The best shape of cluster for the spinless t–V model on a chain with triangles and two sites per cell at n = 1/2

Spinless fermions move on an infinite one-dimensional lattice with sites A and B in each cell. Each cell's bonds, with the far end's cell offset in brackets, are of three types:
  α: A–B
  β: A–B(1), B–A(1)
  γ: B–B(1)
Coordination numbers are 3 for A, and 5 for B.

  H = Σ_bonds [−t T_ij + V q_i q_j],

with T_ij = c†_i c_j + h.c. and q_i = n_i − ½. Here t = 1 and V = 4. There are n = 1/2 fermions per site, or 1 per cell, and e is the ground-state energy per site.

Which of these clusters of six sites gives the highest lower bound on e? Sites are named by position, so B1 is site B of cell 1.
  (a) A0 B0 A1 B2 B3 B4
  (b) A0 B0 B1 B2 B3 A4
  (c) A0 B0 B1 A2 B3 A4
  (d) A0 B0 B1 B2 B3 B4
  (e) A0 A1 B1 B2 A3 B4
  (f) A0 B1 A2 B2 A3 B4
  (g) A0 A1 B1 A2 B2 B3
  (h) B0 A1 B1 A2 B2 B3
  (i) A0 B0 A1 B1 A2 B2

Bounds are rounded outwards (lower ones down, upper ones up). Gaps come from the printed numbers.

Averaging a ground state over the lattice's symmetries keeps its energy and gives equivalent terms equal means. So if a cluster operator h has the same total coefficient, for each type of term, as one cell of H − μ Σ q_i, then 2e = ⟨h⟩, which is at least the lowest level λ of h over all sectors of particle number. Each bound has its own best μ, and a cluster's means refer to a mixture of the lowest states of h with the right density. A cell has one α bond, two β bonds and one γ bond, so with the sites numbered as listed, equal weights are:
cluster | bonds | shape | weight of a bond (α, β, γ) | of a site (A, B)
(a) | α 12, β 23 34, γ 45 56 | path | 1, 1, 1/2 | 1/2, 1/4
(b) | α 12, β 13 56, γ 23 34 45 | triangle, three dangling sites | 1, 1, 1/3 | 1/2, 1/4
(c) | α 12, β 13 34 45 56, γ 23 | triangle, three dangling sites | 1, 1/2, 1 | 1/3, 1/3
(d) | α 12, β 13, γ 23 34 45 56 | triangle, three dangling sites | 1, 2, 1/4 | 1, 1/5
(e) | α 23, β 13 24 45 56, γ 34 | triangle, three dangling sites | 1, 1/2, 1 | 1/3, 1/3
(f) | α 34, β 12 23 45 56, γ 24 | triangle, three dangling sites | 1, 1/2, 1 | 1/3, 1/3
(g) | α 23 45, β 13 25 34 46, γ 35 56 | three triangles, one dangling site | 1/2, 1/2, 1/2 | 1/3, 1/3
(h) | α 23 45, β 12 25 34 46, γ 13 35 56 | four triangles | 1/2, 1/2, 1/3 | 1/2, 1/4
(i) | α 12 34 56, β 14 23 36 45, γ 24 46 | four triangles | 1/3, 1/2, 1/2 | 1/3, 1/3

Upper bounds come from trial states. Uncorrelated sites, filled at random, have energy 0. A Hartree–Fock state with about equal densities on equivalent sites gives e ≤ −1.3732. A matrix-product state of bond dimension 16 gives e ≤ −1.3873. A gap is the distance from a lower bound to −1.3873, relative to the energy 1.3873 gained over the uncorrelated sites.

Each bound is at its best μ. N lists the particle numbers in one optimal mixture, with uncertified probabilities.
cluster | equal weights | optimized weights | gap | N | seconds
(a) | −2.7586 | −2.6114 | 88% | 3 (0.998), others (0.002) | 0.1
(b) | −2.5735 | −2.0670 | 49% | 2 (0.068), 3 (0.930), others (0.002) | 0.1
(c) | −2.2741 | −1.7907 | 29% | 2 (0.017), 3 (0.966), 4 (0.017) | 0.1
(d) | −2.5573 | −2.0670 | 49% | 1 (0.01), 2 (0.31), 3 (0.49), 4 (0.19) | 0.1
(e) | −2.0218 | −1.7886 | 29% | 3 | 0.2
(f) | −2.2218 | −1.7964 | 29% | 3 (0.998), others (0.002) | 0.1
(g) | −1.7028 | −1.5407 | 11% | 2 (0.06), 3 (0.88), 4 (0.06) | 0.1
(h) | −1.5899 | −1.5440 | 11% | 3 | <0.1
(i) | −1.6398 | −1.5074 | 8.7% | 2 (0.162), 3 (0.675), 4 (0.163) | <0.1

Cluster (i) is best after optimization, while with equal weights (h) is best. Reweighting helps (b) most, by 0.5065.

The weights of (a), at μ = 0, round to
  h = −T_12 − 1.12 T_23 − 0.88 T_34 − 0.49 T_45 − 0.51 T_56 + 4 q_1 q_2 + 5.22 q_2 q_3 + 2.78 q_3 q_4 + 4.56 q_4 q_5 − 0.56 q_5 q_6.
With 0, 1, 2, … fermions the lowest levels are about 4.00, −1.77, −5.222, −5.223, −5.222, −1.77, 4.00. The proved minimum gives e ≥ −5.2228/2 = −2.6114.

The weights of (g), at μ = 0.31, round to
  h = −0.46 T_23 − 0.54 T_45 − 0.54 T_13 − 0.03 T_25 − 0.92 T_34 − 0.51 T_46 − 0.55 T_35 − 0.45 T_56 + 1.34 q_2 q_3 + 2.66 q_4 q_5 + 1.07 q_1 q_3 + 1.11 q_2 q_5 + 4.05 q_3 q_4 + 1.77 q_4 q_6 + 3.24 q_3 q_5 + 0.76 q_5 q_6 + 0.11 q_2 − 0.42 q_4 + 0.12 q_3 − 0.2 q_5 − 0.23 q_6.
The levels are about 4.31, −1.73, −3.084, −3.085, −3.080, −1.92, 3.69. The proved minimum gives e ≥ −3.0851/2 ≥ −1.5426. A separate certificate, not shown, has less rounded coefficients, and its own minimum over all particle numbers gives −1.5407.

For (i), at μ = −0.44, h is the sum over rows of the coefficient times the average of the operators.
operators | equal share | mean at equal shares (uncertified) | optimized coefficient, rounded
T_ij on α bonds, total −1:
  T_12, T_56 | 2/3 | 0.51 | −0.32
  T_34 | 1/3 | 0.02 | −0.68
T_ij on β bonds, total −2:
  T_14, T_45 | 1/2 | 0.65 | −1.31
  T_23, T_36 | 1/2 | 0.53 | −0.69
q_i q_j on α bonds, total 4:
  q_1 q_2, q_5 q_6 | 2/3 | −0.13 | 0.84
  q_3 q_4 | 1/3 | −0.03 | 3.16
q_i q_j on β bonds, total 8:
  q_1 q_4, q_4 q_5 | 1/2 | −0.13 | 5.23
  q_2 q_3, q_3 q_6 | 1/2 | −0.18 | 2.77
q_i on A, total 0.44:
  q_1, q_5 | 2/3 | 0.11 | 0.41
  q_3 | 1/3 | 0.18 | 0.03
q_i on B, total 0.44:
  q_2, q_6 | 2/3 | −0.15 | 0.1
  q_4 | 1/3 | −0.09 | 0.34
The terms that leave no choice add −(T_24 + T_46)/2 + 4(q_2 q_4 + q_4 q_6)/2.
The levels are about 3.56, −2.76, −3.016, −3.014, −3.017, −2.45, 4.44. The proved minimum gives e ≥ −3.0166/2 = −1.5083. A separate certificate with less rounded coefficients gives −1.5074. Equal weights let ⟨T_12⟩ exceed ⟨T_34⟩ by 0.49, and the optimum brings both to about 0.24.

The gap 0.1201 of (i) splits among the terms of H by the difference of their uncertified means:
term | coefficient per site | mean in the bound | in the best trial state | part of the gap
T_ij on α bonds | −0.5 | 0.2388 | 0.3867 | −0.074
T_ij on β bonds | −1 | 0.5478 | 0.3770 | 0.171
T_ij on γ bonds | −0.5 | 0.1790 | 0.1981 | −0.010
q_i q_j on α bonds | 2 | −0.0653 | −0.1452 | −0.160
q_i q_j on β bonds | 4 | −0.1632 | −0.1535 | 0.039
q_i q_j on γ bonds | 2 | 0.0164 | 0.0932 | 0.154

Two shapes can share H, each adding its own λ. Pairing (i) with (h) gives −1.5053, and pairing it with (a), (b), (c), (d), (e), (f) or (g) gains nothing at this precision.

Result: −1.5053 ≤ e ≤ −1.3873, a gap of 8.5%. The lower bound comes from pairing (i) with (h), by a separate certificate that is not shown. The best mean-field energy found, −1.3732, is too high by 0.0141 to 0.1321.

With V tripled, the optimized bounds become (a) −6.2172, (b) −4.0327, (c) −3.4479, (d) −4.0327, (e) −3.4479, (f) −3.4696, (g) −3.2620, (h) −3.3009 and (i) −3.2445, so the lead is unchanged.